Certified bond orders and spin densities of a seven-site cluster with 17 bonds in the Hubbard model

The seven sites have one orbital each, and the 17 bonds are 1–2–…–7, 1–3, 1–4, 1–6, 1–7, 2–4, 2–6, 2–7, 3–6, 3–7, 4–7 and 5–7. The Hamiltonian is H = −t Σ hᵢⱼ + U Σ nᵢ↑nᵢ↓, where hᵢⱼ = Σσ (c†ᵢσ cⱼσ + h.c.) hops along a bond. Here t = 1 and U = 3, so energies are in units of t.

Consider the lowest state of this finite lattice model with seven electrons and total spin S = Sᶻ = 1/2, or the equal mixture if there are several. We bound its expectation values of 12 local operators X, such as h₅₇, Sᶻ₁, n₁↑n₁↓ and S₅·S₇. A bond's order is ⟨hᵢⱼ⟩/2.

Bounds are rounded outwards (lower ones down, upper ones up). Ratios and percentages come from the printed numbers.

The one-electron levels are −4.985, −0.560, 0, 1 (twice), 1.248 and 2.297, so seven free electrons leave an open shell, with one in the two orbitals at 1. A Lanczos vector of spin 1/2 over 1225 determinants shows that the lowest doublet has ⟨H⟩ ≤ −5.7265, against −5.1639 for the best determinant found, a correlation energy of 0.5626. So that doublet's ⟨X⟩ lies between the least and greatest values over all moments that obey its ceiling on ⟨H⟩, make ⟨A†B⟩ a positive semidefinite matrix, and have ⟨A†Z⟩ = 0 for Z = Σnᵢ − 7 and the total Sᶻ − 1/2 and S⁺. They are also invariant under the 12 permutations of the sites that preserve H. A and B run over 1, cᵢσ, nᵢ, nᵢ↑nᵢ↓, cᵢ↑cᵢ↓ and the spins Sᵢ and the families below, together with adjoints, spin-rotated images and i ↔ j.

level | added | moments | ⟨H⟩ ≥ | room under the ceiling | room/correlation energy | seconds for all X
1 | nᵢ↓cᵢ↑ on the 7 sites | 154 | −6.9248 | 1.1983 | 213% | 1.8
2 | Sᶻᵢcⱼ↑ + S⁻ᵢcⱼ↓ on the 17 bonds; Sᶻᵢcₖ↑ + S⁻ᵢcₖ↓ on the 4 pairs i, k two bonds apart | 567 | −5.9582 | 0.2317 | 41% | 17
3 | c†ᵢσ cⱼσ′ and cᵢσ cⱼσ′ on the 17 bonds; nᵢcⱼ↑ on the 17 bonds; c†ⱼ↓cᵢ↑cᵢ↓ on the 17 bonds | 1544 | −5.8198 | 0.0933 | 17% | 160
4 | stationarity conditions, ⟨[H, A†B]⟩ = 0, true of any eigenstate, for A and B of the form cᵢ↑ or nᵢ↓cᵢ↑ | 1544 | −5.8134 | 0.0869 | 15% | 140

Each end of each interval on ⟨X⟩ has its own verified certificate.

X | level 1 | level 2 | level 3 | level 4 | symmetry-averaged trial state
h₁₂ | [−0.18, 1.09] | [0.23, 0.80] | [0.372, 0.733] | [0.433, 0.691] | 0.649
h₁₄ | [−0.06, 0.78] | [0.20, 0.61] | [0.272, 0.531] | [0.341, 0.470] | 0.389
h₁₇ | [−0.39, 1.00] | [0.01, 0.63] | [0.106, 0.486] | [0.209, 0.403] | 0.297
h₄₅ | [−0.27, 1.35] | [0.20, 0.97] | [0.306, 0.809] | [0.426, 0.755] | 0.506
h₅₇ | [−0.67, 1.94] | [0.49, 1.67] | [0.768, 1.563] | [0.857, 1.425] | 1.366
h₅₇ − h₁₇ | [−1.32, 2.02] | [0.05, 1.55] | [0.408, 1.380] | [0.539, 1.181] | 1.069
Sᶻ₁ | [−0.21, 0.31] | [−0.08, 0.26] | [0.012, 0.217] | [0.023, 0.213] | 0.162
Sᶻ₇ | [−0.25, 0.50] | [−0.13, 0.35] | [−0.100, 0.230] | [−0.089, 0.213] | −0.009
n₁↑n₁↓ | [0.00, 0.25] | [0.044, 0.182] | [0.058, 0.143] | [0.077, 0.133] | 0.087
n₄↑n₄↓ | [0.00, 0.45] | [0.04, 0.34] | [0.094, 0.307] | [0.113, 0.270] | 0.258
S₁·S₇ | [−0.73, 0.48] | [−0.21, 0.11] | [−0.126, 0.071] | [−0.120, 0.063] | −0.007
S₅·S₇ | [−0.74, 0.74] | [−0.55, 0.04] | [−0.476, −0.095] | [−0.400, −0.121] | −0.339

Level 2 proves that ⟨h₅₇⟩ > ⟨h₁₇⟩. No level proves that the spin density on site 7 is negative, as in the trial state. Subtracting level 4's intervals of h₅₇ and h₁₇ would give [0.454, 1.216], 1.19 times as wide as bounding the difference itself. Stationarity narrows the intervals by 7% for S₁·S₇ up to 50% for h₁₄.

A worse trial state raises the ceiling. At level 3 the interval for h₁₇ then grows like this:

ceiling raised by | room | interval | width/√room
0 | 0.0933 | [0.106, 0.486] | 1.2
0.09 | 0.1833 | [0.036, 0.572] | 1.3
0.3 | 0.3933 | [−0.079, 0.717] | 1.3
1 | 1.0933 | [−0.320, 1.013] | 1.3

From the first row to the third, the width goes as the room to the power 0.51, near the ½ expected if the least energy at fixed ⟨X⟩ is quadratic in ⟨X⟩.